Two-sided bounds on the three lowest triplet M = 0⁻ levels of charges −1, −1, +4 with masses 1, 1, ∞ in a plane

Particles 1, 2 and 3 have charges −1, −1, +4 and masses 1, 1, ∞, and move in a continuous plane, with 1/r potentials. The first two are identical, with spin ½. With ħ = 1,
H = p₁²/2 + p₂²/2 − 4/r₁ − 4/r₂ + 1/r₁₂,
where r₁ and r₂ are measured from particle 3.
The triplet M = 0⁻ sector has angular momentum 0, odd parity under reflection and antisymmetry in the positions of 1 and 2. It has no s orbitals, so its continuum starts at E∞ = −32/9, the 2p energy of the pair (1, 3). Enclose its lowest levels E₁ ≤ E₂ ≤ E₃, relative to the binding energies Bₖ = E∞ − Eₖ.

Bounds and the final ranges are rounded outwards (lower ends down, upper ends up). Gaps, shortfalls and percentages in the text come from the printed numbers, unless stated otherwise.

Dropping the repulsion. Removing the positive term 1/r₁₂ lowers every level and leaves the hydrogenic energies −8/(n₁ − ½)² − 8/(n₂ − ½)², of which those with both particles above 2p lie in the continuum. So E₁ ≥ −7.112 (2p²), E₂ ≥ −4.836 (2p3p), E₃ ≥ −4.209 (2p4p) and E₄ ≥ −3.951 (2p5p). These products are antisymmetrized and coupled to M = 0⁻. The radial functions begin 2p ∝ r exp(−(8/3)r), 3p ∝ r(1 − 1.07r) exp(−1.6r), 4p ∝ r(1 − 1.52r + 0.435r²) exp(−(8/7)r) and 5p ∝ r(1 − (16/9)r + 0.790r² − 0.0936r³) exp(−(8/9)r).

Bazley's projection. Part of the repulsion can be put back: summed over the lowest j of these states, Cauchy–Schwarz gives 1/r₁₂ ≥ Σ |m⟩(D⁻¹)ₘₙ⟨n| with Dₘₙ = ⟨m|r₁₂|n⟩. For 2p², 2p3p, 2p4p and 2p5p,
D ≈ [1.09, −0.308, −0.125, −0.0743; −0.308, 2.37, −0.660, −0.272; −0.125, −0.660, 4.57, −1.23; −0.0743, −0.272, −1.23, 7.55],
D⁻¹ ≈ [0.966, 0.143, 0.0533, 0.0233; 0.143, 0.466, 0.0796, 0.0312; 0.0533, 0.0796, 0.243, 0.0430; 0.0233, 0.0312, 0.0430, 0.141],
whose diagonal keeps 84%, 81%, 81% and 76% of their mean repulsions 1.15, 0.572, 0.300 and 0.185. Adding such a matrix, unrounded, to the j energies and diagonalizing gives the bounds below, for some of the j tried. States left out keep their energies, and are named in brackets where they set a bound.
j | up to | E₁ ≥ | E₂ ≥ | E₃ ≥ | E₄ ≥
1 | 2p² | −6.192 | −4.836 (2p3p) | −4.209 (2p4p) | −3.951 (2p5p)
2 | 2p3p | −6.165 | −4.389 | −4.209 (2p4p) | −3.951 (2p5p)
3 | 2p4p | −6.159 | −4.379 | −3.965 | −3.951 (2p5p)
4 | 2p5p | −6.156 | −4.376 | −3.963 | −3.821 (2p6p)
5 | 2p6p | −6.155 | −4.375 | −3.962 | −3.798
9 | 2p10p | −6.153 | −4.373 | −3.961 | −3.797

Temple and Lehmann. Take the bound on E₄ as ρ = −3.797. No level lies between E₃ and ρ, so (H − E₃)(H + 3.797) ≥ 0. Any ψ with ⟨H⟩ < −3.797 and variance σ² then gives E₃ ≥ ⟨H⟩ − σ²/(−3.797 − ⟨H⟩). Temple's bound uses the third Rayleigh–Ritz function, and Lehmann's the function that maximizes the right-hand side, among
ψ = AP(Ω) exp(−2.67r₁ − 1.1r₂) + AP(Ω − 2) exp(−3.1r₁ − 3.1r₂) − (1 ↔ 2),
where A = x₁y₂ − y₁x₂, and each P(n) is any polynomial of degree n in r₁, r₂, r₁₂ (absent for n < 0). For φ = A exp(−2.67r₁ − 1.1r₂), with θᵢ the angle at particle i,
Hφ/φ ≈ −4.16945 + 0.005/r₁ − 2.35/r₂ + 1/r₁₂,
[H, r₁₂]φ/φ ≈ −3/r₁₂ + 2.67 cos θ₁ + 1.1 cos θ₂,
so a factor 1 + (1/3)r₁₂ cancels φ's pole at r₁₂ = 0. The table gives the Ritz upper bound, that function's variance, the two lower bounds, and the gap from Lehmann to Ritz.
Ω | terms | Ritz | σ² | Temple | Lehmann | gap/B₃ | seconds
1 | 4 | −1.56 | 8.80 | – | – | – | 0.06
2 | 11 | −3.905 | 0.146 | −5.3 | −4.30 | 1.0 | 0.1
3 | 23 | −3.939 | 0.00726 | −3.991 | −3.951 | 0.031 | 0.2
4 | 42 | −3.94050 | 5.59e-4 | −3.9444 | −3.94139 | 0.0023 | 0.3
5 | 69 | −3.940548 | 2.86e-5 | −3.94075 | −3.940645 | 2.5e-4 | 0.6
7 | 154 | −3.94055005 | 1.315e-6 | −3.9405593 | −3.9405554 | 1.4e-5 | 2
9 | 290 | −3.94055005 | 2.03e-7 | −3.9405515 | −3.94055083 | 2.0e-6 | 6
Up to Ω = 1 the Ritz value exceeds −3.797, so no lower bound is given. At Ω = 3, by the unrounded values, Lehmann gives up about 8.6e-4 in ⟨H⟩ to cut σ² from 0.00726 to 0.00180. Interval arithmetic certifies −3.94055083 ≤ E₃ ≤ −3.94055005, and the upper bound gives the scale B₃ ≈ 0.3850.

A certificate of 10 terms:
ψ = (1 − 1.1r₂ − 0.045r₁₂ + 0.15r₂² + 0.01r₂⁴) A exp(−2.67r₁ − 1.1r₂) + (−0.37r₂ + 0.33r₁₂ − 0.34r₁r₂ + 0.47r₂r₁₂ − 0.11r₁₂²) A exp(−3.1r₁ − 3.1r₂) − (1 ↔ 2)
has ⟨H⟩ ≈ −3.9395 and σ² ≈ 0.00248. Subtracting 0.00248/0.1425 gives E₃ ≥ −3.957, which is 0.043 B₃ short of the upper bound. Refitting without each term in turn, with unrounded coefficients, multiplies the shortfall by 8.3, 5.8, 1.8, 1.9, 18, 1.3, 2.4, 1.7, 1.4, 1.3.

What mattered for E₃. With the space at Ω = 5 restricted in one way at a time, the unrounded bounds lie this far from the unrounded Ritz value at Ω = 9, in units of B₃:
restriction | terms | Ritz above | Lehmann below
full space | 69 | 2.8e-6 | 2.5e-4
without exp(−3.1r₁ − 3.1r₂) | 56 | 4.5e-5 | 0.0062
no r₁₂ in P | 27 | 0.0028 | 0.074
even powers of r₁₂ in P | 42 | 3.4e-4 | 0.053
P linear in r₁₂ | 46 | 3.0e-5 | 0.0064
P quadratic in r₁₂ | 58 | 3.9e-6 | 6.7e-4
exact cusps for each exponential | 43 | 2.1e-4 | 0.0017

Level 2. The lower bound on E₃, rounded down, now serves as ρ = −3.941, with
ψ = AP(Ω) exp(−2.67r₁ − 2r₂) + AP(Ω − 2) exp(−4r₁ − 4r₂) − (1 ↔ 2). Its first term has Hφ/φ ≈ −5.56445 + 0.005/r₁ − 1/r₂ + 1/r₁₂.
Ω | terms | Ritz | σ² | Temple | Lehmann | gap/B₂ | seconds
1 | 4 | −3.967 | 1.27 | −53 | −6.1 | 2.8 | 0.03
2 | 11 | −4.292 | 0.227 | −4.94 | −4.41 | 0.15 | 0.06
3 | 23 | −4.3217 | 0.0318 | −4.406 | −4.3301 | 0.011 | 0.09
4 | 42 | −4.32501 | 0.00317 | −4.3333 | −4.32558 | 7.4e-4 | 0.2
5 | 69 | −4.325229 | 2.35e-4 | −4.32585 | −4.325275 | 6.0e-5 | 0.3
7 | 154 | −4.325242857 | 9.79e-7 | −4.3252455 | −4.32524368 | 1.1e-6 | 1
9 | 290 | −4.325242882 | 5.40e-8 | −4.32524303 | −4.325242962 | 1.0e-7 | 5
At Ω = 2, by the unrounded values, Lehmann gives up about 0.020 in ⟨H⟩ to cut σ² from 0.227 to 0.0452. So −4.325242962 ≤ E₂ ≤ −4.325242882, and the upper bound gives the scale B₂ ≈ 0.7697.

A certificate of 9 terms:
ψ = (r₁ + 0.24r₁₂ − 0.3r₂² − 0.74r₁r₂ − 0.22r₂r₁₂ + 0.15r₁r₂² − 0.1r₂⁴) A exp(−2.67r₁ − 2r₂) + (0.82 + 1.6r₂) A exp(−4r₁ − 4r₂) − (1 ↔ 2)
has ⟨H⟩ ≈ −4.3198 and σ² ≈ 0.00723. Subtracting 0.00723/0.3788 gives E₂ ≥ −4.339, which is 0.018 B₂ short of the upper bound. Refitted without each term in turn, the shortfall grows by factors of 8.0, 8.6, 4.5, 4.3, 5.1, 2.1, 22, 21, 4.2.

Where the slack in E₂ is. By quadrature, each range of the larger distance holds these shares of the Ritz function's probability and variance:
max(r₁, r₂) | probability at Ω = 5 | σ² at Ω = 2 | σ² at Ω = 5
below 0.3 | 0.1% | 16.9% | 27.4%
0.3 to 0.9 | 7.5% | 48.6% | 30.9%
0.9 to 3 | 51.8% | 25.8% | 26.0%
3 to 7 | 40.5% | 8.7% | 13.4%
above 7 | 0.1% | < 0.1% | 2.3%

Level 1. The lower bound on E₂, rounded down, now serves as ρ = −4.33, with
ψ = AP(Ω) exp(−2.67r₁ − 2.67r₂) + AP(Ω − 2) exp(−5.9r₁ − 5.9r₂) − (1 ↔ 2). Its first term has Hφ/φ ≈ −7.1289 + 0.005/r₁ + 0.005/r₂ + 1/r₁₂.
Ω | terms | Ritz | σ² | Temple | Lehmann | gap/B₁ | seconds
0 | 1 | −5.96 | 0.473 | −6.26 | −6.26 | 0.12 | 0.01
1 | 3 | −6.029 | 0.0612 | −6.066 | −6.050 | 0.0085 | 0.01
2 | 8 | −6.0348 | 0.00449 | −6.0375 | −6.0367 | 7.7e-4 | 0.03
3 | 16 | −6.0349388 | 8.72e-4 | −6.03546 | −6.03530 | 1.5e-4 | 0.07
4 | 29 | −6.0349571 | 1.84e-4 | −6.03507 | −6.035032 | 3.0e-5 | 0.1
6 | 72 | −6.0349602 | 2.72e-6 | −6.0349618 | −6.0349614 | 4.8e-7 | 0.4
8 | 145 | −6.0349602367 | 7.67e-8 | −6.034960282 | −6.034960267 | 1.2e-8 | 1
So −6.034960267 ≤ E₁ ≤ −6.0349602367, and the upper bound gives the scale B₁ ≈ 2.479.

A certificate of 8 terms:
ψ = (1 + 0.3r₁₂ + 0.34r₂² − 0.058r₁r₂ − 0.065r₁₂² − 0.12r₁r₂² + 0.086r₁r₂r₁₂) A exp(−2.67r₁ − 2.67r₂) + (−0.18r₁₂²) A exp(−5.9r₁ − 5.9r₂) − (1 ↔ 2)
has ⟨H⟩ ≈ −6.034853 and σ² ≈ 0.00168. Subtracting 0.00168/1.704853 gives E₁ ≥ −6.03584, which is 3.5e-4 B₁ short of the upper bound. Refitted without each term in turn, the shortfall grows by factors of 550, 44, 15, 1.5, 6.9, 2.0, 3.5, 1.2.

Lehmann's bound on E₁ at Ω = 6, with other proved values of ρ, each rounded down, and its shortfall from the upper bound −6.0349602367:
level that ρ bounds, and how | ρ | E₁ ≥ | shortfall/B₁
E₂, no repulsion | −4.84 | −6.0349619 | 6.7e-7
E₂, Bazley, j = 9 | −4.38 | −6.0349614 | 4.7e-7
E₂, as above | −4.33 | −6.0349614 | 4.7e-7
Lehmann's method can also skip a level. Bazley gives E₃ ≥ −3.97, and if (H − E)(H + 3.97) is negative on a two-dimensional space, then two levels lie in between, so E₁ > E. At Ω = 6 that gives E₁ ≥ −6.0349612, and cuts the shortfall from 4.7e-7 to 3.9e-7 B₁.

Bazley's slack. At j = 9, with an eigenvector of about 0.996 2p² − 0.082 2p3p − 0.024 2p4p − 0.011 2p5p + …, the bound E₁ ≥ −6.153 falls short of the best upper bound by 0.048 B₁. By the unrounded bounds, adding the single state 3p² recovers 0.46% of the shortfall, 3d² 2.5% and 3p4p 0.12%. These gains needn't add, and these states together recover 3.7%.

What follows. Far out, the outer particle feels −3/r, so B = 4.5/ν² defines an effective quantum number ν. The last 3 columns show how far each lower bound falls short of the best upper one, divided by that level's scale.
k | Bₖ | ν | no repulsion | Bazley | Lehmann
1 | 2.4794046811 to 2.4794047115 | 1.347 to 1.348 | 0.43 | 0.048 | 1.2e-8
2 | 0.769687326 to 0.769687407 | 2.417 to 2.418 | 0.66 | 0.062 | 1.0e-7
3 | 0.38499449 to 0.38499528 | 3.418 to 3.419 | 0.70 | 0.053 | 2.0e-6